The best shape of cluster for the depleted Kondo model on the simple cubic lattice at n = 1

Spin-½ electrons move on an infinite three-dimensional lattice with sites A and B in each cell. Each site i of kind B also has a localized spin ½, labelled i′. Each cell's bonds, with the far end's cell offset in brackets, are A–B, B–A(1,0,0), B–A(0,1,0), B–A(0,0,1), B–A(0,1,1), A–B(1,−1,−1). Each site has six bonds.

  H = −Σ_bonds t T_ij + Σ_sites J_K S_i·S_i′,

with T_ij = Σ_σ (c†_iσ c_jσ + h.c.) and S_i the spin at i. Here t = 1; J_K = 0 on A; J_K = −4 on B. There is n = 1 electron per site, and e is the ground-state energy per site.

Which of these clusters of five sites gives the highest lower bound on e? Sites are named by position, so B100 is site B of cell (1,0,0).
  (a) A011 B011 B101 B110 A111
  (b) A011 B011 A012 A021 B100
  (c) A011 B011 A012 B100 A101
  (d) A011 B011 A012 B100 B101
  (e) A000 B000 A001 A010 A011
  (f) B000 B001 B010 A011 B011
  (g) A011 B011 A012 B100 A111
  (h) A011 B011 B100 B101 A111

Bounds are rounded outwards (lower ones down, upper ones up). Gaps come from the printed numbers.

Averaging a ground state over the lattice's symmetries keeps its energy and gives equivalent terms equal means. So if a cluster operator h has the same total coefficient, for each type of term, as one cell of H, then 2e = ⟨h⟩, which is at least the lowest level λ of h over all sectors of particle number and Sᶻ. Particle–hole symmetry makes a chemical potential unnecessary. A cluster's means refer to the lowest state of h, or to a mixture if there are several. A cell has six bonds, so with the sites numbered as listed, equal weights are:
cluster | bonds | shape | weight of a bond | of a site (A, B)
(a) | 12 25 35 45 | tree | 3/2 | 1/2, 1/3
(b) | 12 15 23 24 | tree | 3/2 | 1/3, 1/2
(c) | 12 14 23 45 | path | 3/2 | 1/3, 1/2
(d) | 12 14 23 35 | path | 3/2 | 1/2, 1/3
(e) | 12 23 24 25 | star | 3/2 | 1/4, 1
(f) | 14 24 34 45 | star | 3/2 | 1, 1/4
(g) | 12 14 23 25 45 | 4-ring, one dangling site | 6/5 | 1/3, 1/2
(h) | 12 13 25 35 45 | 4-ring, one dangling site | 6/5 | 1/2, 1/3

Upper bounds come from trial states. Uncorrelated sites, filled at random so as to minimize just the on-site terms, have energy −0.5. A Fermi sea among frozen local spins (a net spin of 0.25 per site) gives e ≤ −2.1099. Separate rods holding 1/2 of the bonds, in matrix-product states of bond dimension 50, give e ≤ −1.6043. A gap is the distance from a lower bound to −2.1099, relative to the energy −0.5 + 2.1099 = 1.6099 gained over the uncorrelated sites.

N lists the particle numbers in one optimal mixture, with uncertified probabilities.
cluster | equal weights | optimized weights | gap | N | seconds
(a) | −4.1207 | −3.7485 | 102% | 5 | 0.5
(b) | −4.0035 | −3.5476 | 89% | 3 (0.050), 4 (0.266), 5 (0.361), 6 (0.267), 7 (0.050), others (0.006) | 0.4
(c) | −4.1739 | −4.0849 | 123% | 4 (0.25), 5 (0.50), 6 (0.25) | 0.2
(d) | −4.2940 | −4.1272 | 125% | 5 | 0.4
(e) | −3.0931 | −3.0931 | 61% | 2 (0.037), 3 (0.186), 4 (0.185), 5 (0.185), 6 (0.185), 7 (0.185), 8 (0.037) | 0.1
(f) | −3.3788 | −3.3788 | 79% | 5 | 0.4
(g) | −3.4563 | −3.2200 | 69% | 4 (0.25), 5 (0.50), 6 (0.25) | 0.3
(h) | −3.5692 | −3.2687 | 72% | 3 (0.02), 4 (0.04), 5 (0.88), 6 (0.04), 7 (0.02) | 0.6

Cluster (e) is best either way. More bonds do not settle it: (g) has 5, against 4 in (e). Reweighting helps (b) most, by 0.4559.

The weights of (d) round to
  h = −4.36(T_12 + T_23)/2 − 1.64(T_14 + T_35)/2 − 4 S_2·S_2′.
With 0, 1, 2, … electrons the lowest levels are about 0.00, −3.70, −6.57, −7.39, −8.212, −8.254, −8.212, −7.39, −6.57, −3.70, 0.00. The proved minimum gives e ≥ −8.2543/2 ≥ −4.1272.

The weights of (g) round to
  h = −3.09(T_12 + T_25)/2 − 2.66(T_14 + T_45)/2 − 0.25 T_23 − 2.64 S_2·S_2′ − 1.36 S_4·S_4′.
The levels are about 0.00, −3.17, −5.96, −6.36, −6.440, −6.440, −6.440, −6.36, −5.96, −3.17, 0.00. The proved minimum gives e ≥ −6.4399/2 ≥ −3.2200.

For (e) the weights round to
  h = −6(T_12 + T_23 + T_24 + T_25)/4 − 4 S_2·S_2′.
The levels are about 0.00, −3.54, −6.186, −6.186, −6.186, −6.186, −6.186, −6.186, −6.186, −3.54, 0.00. The proved minimum gives e ≥ −6.1861/2 ≥ −3.0931.

The gap 0.9832 of (e) splits among the terms of H by the difference of their uncertified means:
term | coefficient per site | mean in the bound | in the best trial state | part of the gap
T_ij | −3 | 0.977 | 0.642 | 1.005
S_i·S_i′ on B | −2 | 0.081 | 0.092 | −0.022

Two shapes can share H, each adding its own λ. Pairing (e) with (a), (b), (c), (d), (f), (g) or (h) gains nothing at this precision.

Result: −3.0931 ≤ e ≤ −2.1099, a gap of 61%. The lower bound comes from cluster (e), as worked above.

With J_K tripled, the optimized bounds become (a) −4.3756, (b) −3.9812, (c) −4.5101, (d) −4.5933, (e) −3.5585, (f) −4.1567, (g) −3.7774 and (h) −3.8904, so the lead is unchanged.